An electron in a plane with charges 1 and −0.25 at a separation of 0.3: finding a lower bound with a short, complete proof

An electron moves in the xz plane around two fixed point charges on the z axis: A, of charge 1, at z = −0.15, and B, of charge −0.25, at z = 0.15. Its distances are a from A and b from B. E is the ground-state energy. In atomic units, without the constant Coulomb energy between A and B,
  H = −∇²/2 + V, with V = 1/(4b) − 1/a.
A large variational calculation gives E ≈ −1.34540 (computed), and the continuum starts at 0. The task is to prove a lower bound without a basis set.

Use the elliptic coordinates λ = 10(a + b)/3 and μ = 10(a − b)/3, and let p = λ² − μ², so that λ ≥ 1, −1 ≤ μ ≤ 1 and V = 25μ/(3p) − 5λ/p. The lowest state is unique and has no nodes, so it is a function of λ and μ. With Δ = ∇²,
  |∇λ|² = 400(λ² − 1)/(9p), |∇μ|² = 400(1 − μ²)/(9p), ∇λ·∇μ = 0, Δλ = 400λ/(9p), Δμ = −400μ/(9p).

The local energy of φ = exp(−S) is
  W = Hφ/φ = V + ΔS/2 − |∇S|²/2.
For any state ψ of this form, integration by parts gives ⟨ψ|H − W|ψ⟩ = ∫|∇ψ − ψ∇φ/φ|²/2 ≥ 0, so E ≥ inf W (Barta's inequality). Here S must be finite inside the region. It may have cusps, but no kink across a line, which would add a delta function to W. To be checked by hand, the proof must be short, so allow at most 20 terms in the numerator of W minus a constant, as one fraction in λ and μ. Limits are for ε → 0⁺. Proved bounds are rounded outwards.

A beam search adds simple terms to S one at a time, within that limit, with constants sized from the variational calculation. At each step it keeps up to three forms of S, judged by their gap to the computed E and the length of the numerator, and in all it tries about 170. The steps below retrace the start of the winning form, and show in hindsight that all but the last fall short of the final bound. Each new term is compared with others that are picked afterwards, from those that do clearly worse, or from the best few of those that are too long for the search.

Start with S = αλ + βμ, for which
  W = −200α²(λ² − 1)/(9p) − 200β²(1 − μ²)/(9p) + 5(40α − 9)λ/(9p) + 25(3 − 8β)μ/(9p).
A search over simple configurations finds a few that bound inf W from above.
  At λ = 1/ε + 1, μ = 0 (far away, in the midplane), W tends to W₁ = −200α²/9.
  At λ = 1, μ = −0.5 (between A and B, 0.075 from A), W is W₂ = −200β²/9 + 800α/27 + 400β/27 − 110/9.
So inf W ≤ 2W₁/3 + W₂/3 = −400α²/27 − 200β²/27 + 800α/81 + 400β/81 − 110/27 = −130/81 − 400(3α − 1)²/243 − 200(3β − 1)²/243. Whatever the coefficients, that is at most −1.6.

Some candidates for a term γf, with all the coefficients optimized (computed):
  f | terms in the numerator | best γ | inf W
  λμ | 7 | no gain (meaning under about 1% of what is left to gain)
  ln(λ) | 7 | 0.025 | −1.51
  λ² | 7 | no gain
  μ²/(10 + λ) | 24 | 0.13 | −1.54
  ln(10 + λ² − μ²) | 22 | 0.042 | −1.64
  μ/(2 + λ) | 17 | 0.21 | −1.57
Another candidate within the limit, ln(2 + λ), does better at this step. But the winning form has f = ln(λ), for which Δf = 400/(9λ²p), so that S = αλ + βμ + γ ln(λ) and
  W = −200γ(λ² − 1)/(9λ²p) + 200γ/(9p) − 200β²(1 − μ²)/(9p) + 5(40α − 9)λ/(9p) + 25(3 − 8β)μ/(9p) − 200(γ/λ + α)²(λ² − 1)/(9p).
A search over simple configurations finds a few that bound inf W from above.
  At λ = 1, μ = −1/3 (between A and B, 0.10 from A), W is W₁ = −200β²/9 + 25α + 25β/3 + 25γ − 35/4.
  At λ = 2, μ = −2/3 (0.20 from A), W is W₂ = −75α²/4 − 75αγ/4 − 125β²/36 − 75γ²/16 + 25α/2 + 25β/6 + 25γ/16 − 35/8.
  At λ = 31, μ = 0 (in the midplane), W is W₃ = −64000α²/2883 − 128000αγ/89373 − 200β²/8649 − 64000γ²/2770563 + 200α/279 + 200γ/8311689 − 5/31.
  At λ = 2, μ = 0 (in the midplane), W is W₄ = −50α²/3 − 50αγ/3 − 50β²/9 − 25γ²/6 + 100α/9 + 25γ/18 − 5/2.
So inf W ≤ W₁/12 + W₂/2 + W₃/3 + W₄/12 = −418925α²/23064 − 24112025αγ/2144952 − 280825β²/69192 − 79752975γ²/29552672 + 2650α/279 + 25β/9 + 2378072975γ/797922144 − 2365/744, which is concave. Whatever the coefficients, that is at most −1.46.

Some candidates for a term δf, with all the coefficients optimized (computed):
  f | terms in the numerator | best δ | inf W
  ln(10 + λ − μ) | 21 | 0.23 | −1.475
  ln(2 − μ²) | 19 | −0.012 | −1.460
  1/(4 − μ) | 27 | 1.1 | −1.402
  μ² | 9 | 0.013 | −1.410
  ln(2 + μ) | 17 | −0.040 | −1.455
Another candidate within the limit, ln(4 − μ), does better at this step. But the winning form has f = μ², for which Δf = 800(1 − 2μ²)/(9p), so that S = αλ + βμ + γ ln(λ) + δμ² and
  W = −200γ(λ² − 1)/(9λ²p) + 400δ(1 − μ²)/(9p) + 200γ/(9p) + 5(40α − 9)λ/(9p) + 25(3 − 8β)μ/(9p) − 400δμ²/(9p) − 200(γ/λ + α)²(λ² − 1)/(9p) − 200(1 − μ²)(β + 2δμ)²/(9p).

Some candidates for a term ηf, with all the coefficients optimized (computed):
  f | terms in the numerator | best η | inf W
  λ² | 11 | no gain
  μ⁵ | 14 | 0.00098 | −1.401
  1/λ | 11 | 0.016 | −1.380
  ln(2 + μ) | 19 | 0.026 | −1.396
  ln(10 + λ − μ) | 27 | 0.15 | −1.382
  λμ | 14 | no gain
Another candidate within the limit, ln(2 + λ), does better at this step. But the winning form has f = 1/λ, for which Δf = 400(1/λ − 2/λ³)/(9p), so that S = αλ + βμ + γ ln(λ) + δμ² + η/λ.
The winning form has one more term, μ³, which raises inf W to about −1.359 (computed). But no short proof is found beyond this step, so stop here.
This step's optimum has α ≈ 0.249, β ≈ 0.361, γ ≈ 0.0332, δ ≈ 0.0135 and η ≈ 0.0161. To leave room to round the coefficients, aim for E ≥ −1.384. No short proof of that is found, so settle for E ≥ −1.39. The best bound proved along the way is E ≥ −1.368, with S = 31λ/125 + 183μ/500 + 31 ln(λ)/1000 + 9μ²/500 + 3/(200λ) + 3μ³/1000, but its proof is not short enough to check by hand.

Round the coefficients to fractions one at a time, optimizing the rest again. Repeat with larger denominators, and keep the shortest proof found. With S = 0.25λ + 0.362μ + 0.034 ln(λ) + 0.014μ² + 0.016/λ,
  p(V + 1.39) = 139λ²/100 − 5λ + 25μ/3 − 139μ²/100
  pΔS/2 = −32/(45λ³) + 34/(45λ²) + 16/(45λ) + 50λ/9 + 28/45 − 362μ/45 − 56μ²/45
  p|∇S|²/2 = 200(λ² − 1)(−2/(125λ²) + 17/(500λ) + 1/4)²/9 + 200(1 − μ²)(181/500 + 7μ/250)²/9
The variables separate, as p(W + 1.39) = F + G with
  F = 32/(5625λ⁴) − 4136/(5625λ³) + 269/(450λ²) + 4261/(5625λ) + 8668/5625 + 8λ/45 + λ²/900
  G = −8587/3750 − 101μ/625 + 1171μ²/4500 + 2534μ³/5625 + 98μ⁴/5625
Numerically, F is lowest near λ = 2.14, at 2.336, and G near μ = 0.20, at −2.308. As p > 0, it is enough to prove F ≥ 2.32 and G ≥ −2.32.
Clearing the denominators of F,
  N = 22500λ⁴(F − 2.32) = 128 − 16544λ + 13450λ² + 17044λ³ − 17528λ⁴ + 4000λ⁵ + 25λ⁶
Put λ = 1 + w, with w ≥ 0. Then
  N = 575 + 11526w − 211w² − 12568w³ + 2847w⁴ + 4150w⁵ + 25w⁶
Rounding each coefficient down gives N ≥ 5Q, where
  Q = 114 + 2200w − 44w² − 2600w³ + 560w⁴ + 820w⁵ + 5w⁶
    Its terms come closest to cancelling near w = 1.2, so try simple squares, including some that are small there, and choose among them by linear programming:
    = 4(3 + 50w)(3 − 2w²)² + 100w²(1 − w)² + 6 + 400w + 412w⁴ + 20w⁵ + 5w⁶
Clearing the denominators of G,
  M = 22500(2.32 + G) = 678 − 3636μ + 5855μ² + 10136μ³ + 392μ⁴
Put μ = 1 − 2v, with 0 ≤ v ≤ 1. Then
  M = 13425 − 80100v + 154460v² − 93632v³ + 6272v⁴ = 3050(1 − v)(2 − 5v)² + 249(2 − 7v + 5v²)² + 229 + 72v + 29v² + 48v³ + 47v⁴
In the final forms, every term is a product of squares and of factors that are nonnegative in the allowed ranges, so W ≥ −1.39 everywhere, and E ≥ −1.39.